A particle in a polyiamond of 29 triangles

·· ▼A ▲B ·· ▲C ·· ·· ··
▼D ▲E ▼F ▲G ▼H ▲I ▼J ▲K
▲L ▼M ▲N ▼O ▲P ▼Q ▲R ▼S
▼T ▲U ▼V ▲W ▼X ▲Y ·· ··
·· ▼Z ·· ▼a ▲b ▼c ·· ··

These equilateral triangles of side 1 are joined along their common edges. Bound the lowest eigenvalue λ₁ of the continuum −∇² with hard walls. How fast do the bounds converge?

Bounds are rounded outwards (lower ones down, upper ones up), and the tabulated levels μ are rounded down. Gaps and errors come from the printed numbers.

The area is 29√3/4, so Faber–Krahn gives λ₁ ≥ 1.446. Along the three lattice directions, chord lengths ℓ are at most (5, 4, 4) in G, O and P; (4, 4, 4) in N; (5, 4, 3) in F and X. Each chord costs at least π²/ℓ², |∇ψ|² is 2/3 of the three squared derivatives' sum, and no triangle, listed or not, has a smaller Σ1/ℓ² than the first, so λ₁ ≥ (2π²/3)(1/25 + 1/16 + 1/16) ≥ 1.085.

Crouzeix–Raviart functions are linear on each triangle and match only at edge midpoints. Their lowest level μ obeys μu = 16u − 4s, where s sums u over the other edges of an edge's two triangles. By Collatz–Wielandt, the largest s/u for any positive u on the 34 inner edges bounds μ from below:

edge | u | s | s/u ≤
AB | 12 | 40 | 3.334
BF | 40 | 12 + 57 + 73 = 142 | 3.550
CH | 36 | 72 + 56 = 128 | 3.556
DE | 33 | 57 + 59 = 116 | 3.516
EF | 57 | 40 + 33 + 59 + 73 = 205 | 3.597
EM | 59 | 33 + 57 + 44 + 79 = 213 | 3.611
FG | 73 | 40 + 57 + 72 + 94 = 263 | 3.603
GH | 72 | 36 + 73 + 94 + 56 = 259 | 3.598
GO | 94 | 73 + 72 + 98 + 96 = 339 | 3.607
HI | 56 | 36 + 72 + 35 + 58 = 201 | 3.590
IJ | 35 | 56 + 58 + 12 = 126 | 3.600
IQ | 58 | 56 + 35 + 76 + 41 = 208 | 3.587
JK | 12 | 35 + 8 = 43 | 3.584
KS | 8 | 12 + 14 = 26 | 3.250
LM | 44 | 59 + 20 + 79 = 158 | 3.591
LT | 20 | 44 + 28 = 72 | 3.600
MN | 79 | 59 + 44 + 98 + 84 = 285 | 3.608
NO | 98 | 94 + 79 + 84 + 96 = 353 | 3.603
NV | 84 | 79 + 98 + 57 + 69 = 303 | 3.608
OP | 96 | 94 + 98 + 76 + 78 = 346 | 3.605
PQ | 76 | 58 + 96 + 78 + 41 = 273 | 3.593
PX | 78 | 96 + 76 + 65 + 44 = 281 | 3.603
QR | 41 | 58 + 76 + 14 = 148 | 3.610
RS | 14 | 8 + 41 = 49 | 3.500
TU | 28 | 20 + 57 + 24 = 101 | 3.608
UV | 57 | 84 + 28 + 24 + 69 = 205 | 3.597
UZ | 24 | 28 + 57 = 85 | 3.542
VW | 69 | 84 + 57 + 65 + 41 = 247 | 3.580
WX | 65 | 78 + 69 + 41 + 44 = 232 | 3.570
Wa | 41 | 69 + 65 + 14 = 148 | 3.610
XY | 44 | 78 + 65 + 15 = 158 | 3.591
Yc | 15 | 44 + 9 = 53 | 3.534
ab | 14 | 41 + 9 = 50 | 3.572
bc | 9 | 15 + 14 = 29 | 3.223

So μ ≥ 16 − 4×213/59 = 92/59, from EM. Liu's bound 1/λ₁ ≤ 1/μ + (0.1893h)² allows for what such functions miss on triangles of side h. With h = 1 it gives λ₁ ≥ 1.476. From above, take a continuous piecewise linear ψ with these values on the lattice with h = 1/2, where dots lie on the wall:

     ·   ·   ·       ·
       ·   1   ·   ·   ·
 ·   ·   ·   4   ·   4   ·   ·   ·
   ·   4   9  11  11   9   5   2   ·
     ·  10  16  18  15  10   5   2   ·
   ·   8  16  20  18  12   6   3   ·
 ·   5  12  17  18  13   ·   ·   ·
   ·   6  10  12  12   7   ·
     ·   3   ·   7   7   3   ·
       ·   ·   ·   3   2   ·
         ·       ·   ·   ·

With Σψ² = 4302 and Σψψ′ = 11131 over neighbouring pairs, λ₁ ≤ 32(12906 − 11131)/(12906 + 11131) ≤ 2.364. On finer meshes, the same two methods give:

h | edges | μ | lower | upper | gap/upper | time
1/2 | 155 | 1.8848 | 1.8535 | 2.3534 | 21% | 9 ms
1/4 | 658 | 1.99978 | 1.9908 | 2.1804 | 8.7% | 20 ms
1/8 | 2708 | 2.047788 | 2.04544 | 2.12063 | 3.5% | 40 ms
1/16 | 10984 | 2.06782 | 2.06722 | 2.09800 | 1.5% | 0.6 s (also bounding λ₂ to λ₅)

Given λ₂ ≥ 4.45 from the last mesh, Lehmann–Goerisch with 2997 quartic functions narrows this to 2.08243 ≤ λ₁ ≤ 2.08258.

Against λ₁ ≈ 2.08251, halving h divides the lower bound's error by 2.50, 2.47 and 2.42 in turn, and the upper bound's by 2.77, 2.57 and 2.46. The widest corners are 300°, where ψ grows as r^(3/5), so the factor should tend to 2^(6/5) = 2.30 rather than 4.